Two equal rooms joined by three doors

The hard box 0 < x < 8, 0 < y < 6 has a thin hard wall at x = 4, open for 0 < y < 1, 2 < y < 3 and 4 < y < 6. Bound the lowest levels of the continuum −∇².

Bounds, including those on the lowest level's shift, are rounded outwards (lower ones down, upper ones up). Gaps and the shift come from the printed numbers.

Without the wall, the first levels are 25π²/576 = 0.4284 and 13π²/144 = 0.891006. With the doors shut, the first is 13π²/144 = 0.891006. At energy E, the mode sin qy with q = mπ/6 has κ = √(q² − E), and with unit value at the wall and zero at both ends, its slope drops there by D = 2κ coth 4κ.

Weinstein's method lowers the levels by relaxing ψ = 0 on the wall to the single condition ∫gψ dy = 0. Take g = 5 on (1, 1.25), 4 on (1.25, 1.75), 10 on (1.75, 2), 12 on (3, 3.25), 6 on (3.25, 3.75) and 12 on (3.75, 4), so that G = ∫g sin qy dy = [5 cos(q) − cos(5q/4) + 6 cos(7q/4) − 10 cos(2q) + 12 cos(3q) − 6 cos(13q/4) + 6 cos(15q/4) − 12 cos(4q)]/q. At E = 0.796:

m | κ | D | G | G²/D ≤
1 | 0.722388i | −5.6104 | 12.7510 | −28.97
2 | 0.5483 | 1.124 | 1.185 | 1.25
3 | 1.293 | 2.586 | −2.4914 | 2.41
4 | 1.895 | 3.790 | 5.240 | 7.25
5 | 2.4613 | 4.923 | −1.915 | 0.75
6 | 3.012 | 6.024 | −8.138 | 11.00
7 | 3.555 | 7.110 | 0.078 | 0.01
8 | 4.0927 | 8.185 | 3.342 | 1.37
9 | 4.627 | 9.254 | 0.556 | 0.04
10 | 5.159 | 10.32 | 0.102 | 0.01

The later terms add at most 4.85, for a total of at most −0.03. A negative total means that the constraint removes the one level below E, so λ₁ ≥ 0.796. From above, let ψ solve −∇²ψ = Eψ in each room. Across the doors it is piecewise linear, with 0 at the ends and 1 at 0.5, 6 at 2.5, 6 at 4.5 and 5 at 5. Its transform is F = [4 sin(q/2) − 2 sin(q) − 12 sin(2q) + 24 sin(5q/2) − 12 sin(3q) − 12 sin(4q) + 14 sin(9q/2) + 3 sin(5q)]/q². At E = 0.822:

m | κ | D | F | F²D ≤
1 | 0.740165i | −8.092 | 6.6837 | −361.4
2 | 0.5240 | 1.080 | −3.949 | 16.9
3 | 1.283 | 2.566 | 3.549 | 32.4
4 | 1.888 | 3.776 | −4.936 | 92.0
5 | 2.456 | 4.912 | 1.380 | 9.4
6 | 3.008 | 6.016 | 4.255 | 109.0
7 | 3.5513 | 7.103 | −0.678 | 3.3
8 | 4.0895 | 8.179 | −0.740 | 4.5
9 | 4.6243 | 9.249 | −0.776 | 5.6
10 | 5.157 | 10.31 | 0.158 | 0.3

The later terms add at most 87.4, for a total of at most −0.6. This has the sign of ∫|∇ψ|² − Eψ², so λ₁ ≤ 0.822. With several functions of each kind the sums become matrices, whose negative eigenvalues count the levels. The first row below starts afresh, with a constant g on each piece of wall and a single hat function in each door, and later rows subdivide these, most finely near the wall's tips. Levels that the first row already fixes to within 0.05% are left out.

functions g, ψ | λ₁ | λ₃ | λ₅ | λ₁'s gap/shift | time
2, 3 | 0.787 to 0.831 | 1.508 to 1.599 | 2.28 to 2.44 | 50% | 0.2 s
8, 8 | 0.796 to 0.812 | 1.549 to 1.568 | 2.311 to 2.360 | 18% | 0.1 s
16, 18 | 0.8012 to 0.8052 | 1.555 to 1.560 | 2.327 to 2.339 | 4.6% | 0.3 s
36, 42 | 0.80296 to 0.80328 | 1.557 to 1.558 | 2.332 to 2.334 | 0.36% | 0.6 s

The shift of λ₁ from the shut room is 0.08772 to 0.08805, and the table divides by the first. This shift is also the splitting from the lowest odd state, since that ignores the doors.